Closed-walk bounds for the Kitaev model on the martini lattice, K = (1, 2)

Spins 1/2, with their three Pauli matrices Γ, sit on the infinite martini lattice (a honeycomb lattice with every other site replaced by a triangle). Its 2D cell has four sites (A1 to A3, B), and B(0,−1) is B shifted by (0,−1) cells. Each cell's six bonds form two symmetry classes:
class 1, K₁ = 1: A1–A2, A1–A3, A2–A3 (making triangles)
class 2, K₂ = 2: A1–B(0,−1), A2–B(−1,0), A3–B (making three-arm stars)
A site uses a different Γ for each of its bonds in H = Σ K ΓᵢΓⱼ. Bound the ground-state energy per site, e, without assuming a flux sector.

Bounds are rounded outwards (lower ones down, upper ones up), and any percentage after “over” down. Gaps come from the printed bounds.

Kitaev's mapping turns H into free Majorana fermions with conserved bond signs uᵢⱼ = −uⱼᵢ = ±1. For the best signs, e = −⟨|ε|⟩/2, averaged over the eigenvalues ε of Mᵢⱼ = iKuᵢⱼ. Row sums show |ε| ≤ 6. The moments μₙ = ⟨εⁿ⟩ count closed walks, and odd loops cancel against their reverses. Let w₁, w₂ be the mean product of iu around these loops, from −1 (π flux) to 1:
w₁: A1–A2–A3–B–A2(1,0)–A1(1,0)–B(1,−1)–A3(1,−1)–A2(1,−1)–B(0,−1), three decagons a cell
w₂: A1–A2–A3–B–A2(1,0)–A3(1,0)–A1(1,0)–B(1,−1)–A3(1,−1)–A1(1,−1)–A2(1,−1)–B(0,−1), one dodecagon a cell
With ΣK² = 6 at A1 and 12 at B,
  μ₂ = 15/2
  μ₄ = 201/2
  μ₆ = 2979/2
  μ₈ = 46065/2
  μ₁₀ = 733035/2 + 960w₁
  μ₁₂ = 11926473/2 + 56448w₁ + 384w₂
  μ₁₄ = 197501235/2 + 2104704w₁ + 25536w₂

Cauchy–Schwarz gives e ≥ −√μ₂/2 ≥ −1.3694. An even polynomial that touches t = |ε| from above at 3/2 and 4 uses more:
  20880 + 13465t² − 680t⁴ + 16t⁶ − 31944t = (2t − 3)²(t − 4)²(145 + 44t + 4t²) ≥ 0.
Averaging gives 31944⟨|ε|⟩ ≤ 154719/2 for any flux. So e ≥ −51573/42592 > −1.2109.

For a trial sector, take u = 1 along each bond as listed. Then w₁ = 1 and w₂ = −1, and this sector has μ₄ = 201/2 and μ₆ = 2979/2. Hölder's inequality gives e ≤ −√(μ₂³/μ₄)/2 ≤ −1.0244, and polynomials under |ε| of degree 8, 12, 16, 20 and 60 give −1.0946, −1.1416, −1.1511, −1.1549 and −1.1664. An uncertified band sum is −1.1680.

Any even polynomial above |ε| on [0, 6] bounds e from below once every loop is given its worst flux. A linear program picks one of each degree, and Sturm's theorem checks it. The last two columns describe the uncertified optimum, and like the gap they use the loop relations.
degree | loop types | e ≥ | with loop relations | relative gap to −1.1664 | touches at t | w₁, w₂
2 | 0 | −1.3694 | −1.3694 | 17% | 2.7 | –
4 | 0 | −1.3114 | −1.3114 | 12% | 2.4, 6.0 | –
6 | 0 | −1.2071 | −1.2071 | 3.5% | 1.3, 3.9 | –
8 | 0 | −1.2000 | −1.2000 | 2.9% | 1.2, 3.8, 6.0 | –
10 | 1 | −1.1871 | −1.1871 | 1.8% | 1.0, 3.3, 4.2 | 1
12 | 2 | −1.1860 | −1.1860 | 1.7% | 1.0, 3.3, 4.1, 6.0 | 1, −1
14 | 2 | −1.1812 | −1.1812 | 1.3% | 0.9, 2.2, 3.6, 4.3 | 1, −1
16 | 5 | −1.1805 | −1.1801 | 1.2% | 0.8, 2.0, 3.6, 4.2, 6.0 | 1, −1
18 | 13 | −1.1778 | −1.1754 | 0.77% | 0.6, 1.5, 3.3, 3.9, 4.3 | 1, −1
20 | 23 | −1.1776 | −1.1748 | 0.72% | 0.6, 1.5, 3.3, 3.8, 4.3 | 1, −1
The 423 loop relations at degree 20 are among the linear inequalities that follow when two loops' signs fix that of a third.

The best lower bound is the table's entry for degree 20 with loop relations, from a separate polynomial that isn't printed. So −1.1748 ≤ e ≤ −1.1664. At degree 20 with the loop relations, w₁ ≤ −0.53 would force e ≥ −1.1662, so over 23% of those decagons have zero flux. The 0.0084 between the bounds is too wide for this energy argument to fix the sign of w₁ or w₂.